A triangle in the magnetic field B = 5

The vertices are (0, 0), (5, 1) and (1, 2). Bound the lowest eigenvalue λ₁ of the continuum (−i∇ − A)², with curl A = B and hard walls.

Bounds, including that on |A|, are rounded outwards (lower ones down, upper ones up). Percentages come from the printed bounds.

The flux is 5×4.5/2π = 3.58 quanta. Take A = B(−0.8y + 0.8, 0.2x − 0.2).

corner | A/B | squared
(0, 0) | (0.8, −0.2) | 0.68
(5, 1) | (0, 0.8) | 0.64
(1, 2) | (−0.8, 0) | 0.64

So |A| ≤ 0.825B, and by the triangle inequality no √λₙ moves faster than 0.825 per unit of B. If the bound so carried for level n exceeds Ritz value n − 1, Lehmann–Goerisch restores tight lower bounds below n. Each step thus spends at least one level. At B = 0, where Lehmann–Goerisch starts the chain from Liu's bound on a higher level, 6.4465 ≤ λ₁ ≤ 6.4466. Each row carries one bound to the next field, checks it against the Ritz value below it, and encloses λ₁ there.

at the old B | new B | carried bound | Ritz | λ₁
λ₃₃ ≥ 115.0 | 0.05 | (√115.0 − 0.04125)² ≥ 114.1 | λ₃₂ ≤ 112.6 | 6.446 to 6.447
λ₂₆ ≥ 93.33 | 0.1 | (√93.33 − 0.04125)² ≥ 92.53 | λ₂₅ ≤ 91.12 | 6.447 to 6.448
λ₂₃ ≥ 84.01 | 0.15 | (√84.01 − 0.04125)² ≥ 83.25 | λ₂₂ ≤ 81.55 | 6.447 to 6.448
λ₂₀ ≥ 76.20 | 0.3 | (√76.20 − 0.12375)² ≥ 74.05 | λ₁₉ ≤ 70.63 | 6.450 to 6.451
λ₁₈ ≥ 68.31 | 0.45 | (√68.31 − 0.12375)² ≥ 66.27 | λ₁₇ ≤ 64.19 | 6.456 to 6.457
λ₁₆ ≥ 62.96 | 0.6 | (√62.96 − 0.12375)² ≥ 61.01 | λ₁₅ ≤ 58.83 | 6.464 to 6.465
λ₁₅ ≥ 58.40 | 0.8 | (√58.40 − 0.165)² ≥ 55.90 | λ₁₄ ≤ 54.94 | 6.477 to 6.478
λ₁₄ ≥ 54.49 | 0.9 | (√54.49 − 0.0825)² ≥ 53.27 | λ₁₃ ≤ 52.25 | 6.486 to 6.487
λ₁₃ ≥ 52.00 | 1.05 | (√52.00 − 0.12375)² ≥ 50.23 | λ₁₂ ≤ 49.39 | 6.500 to 6.501
λ₁₂ ≥ 49.13 | 1.5 | (√49.13 − 0.37125)² ≥ 44.06 | λ₁₁ ≤ 43.59 | 6.556 to 6.557
λ₁₁ ≥ 43.38 | 1.6 | (√43.38 − 0.0825)² ≥ 42.30 | λ₁₀ ≤ 41.95 | 6.571 to 6.572
λ₁₀ ≥ 41.72 | 1.85 | (√41.72 − 0.20625)² ≥ 39.09 | λ₉ ≤ 38.62 | 6.613 to 6.614
λ₉ ≥ 38.47 | 2.25 | (√38.47 − 0.33)² ≥ 34.48 | λ₈ ≤ 34.20 | 6.692 to 6.693
λ₈ ≥ 34.09 | 2.45 | (√34.09 − 0.165)² ≥ 32.19 | λ₇ ≤ 31.73 | 6.738 to 6.739
λ₇ ≥ 31.68 | 2.95 | (√31.68 − 0.4125)² ≥ 27.20 | λ₆ ≤ 26.94 | 6.867 to 6.869
λ₆ ≥ 26.88 | 3.3 | (√26.88 − 0.28875)² ≥ 23.96 | λ₅ ≤ 23.48 | 6.972 to 6.973
λ₅ ≥ 23.46 | 3.7 | (√23.46 − 0.33)² ≥ 20.37 | λ₄ ≤ 20.19 | 7.105 to 7.106
λ₄ ≥ 20.16 | 4.3 | (√20.16 − 0.495)² ≥ 15.95 | λ₃ ≤ 15.68 | 7.332 to 7.333
λ₃ ≥ 15.67 | 5 | (√15.67 − 0.5775)² ≥ 11.43 | λ₂ ≤ 11.32 | 7.63498 to 7.63502

After 19 steps with 501 quintic functions (3.7 s), 7.63498 ≤ λ₁ ≤ 7.63502, a width of 0.0034% of the magnetic shift, which is about 7.63502 − 6.4465 = 1.18852. Also 11.31 ≤ λ₂ ≤ 11.32. The Landau bound λ₁ ≥ B reaches 65% of λ₁, and the diamagnetic bound, which is the field-free 6.4465, reaches 84%. Uncertified, the field-free state has the position covariance C ≈ [0.192, 0.0116; 0.0116, 0.0736], so its shift B² det C/tr C ≈ 1.32 in the best linear gauge is 1.11 times the true one.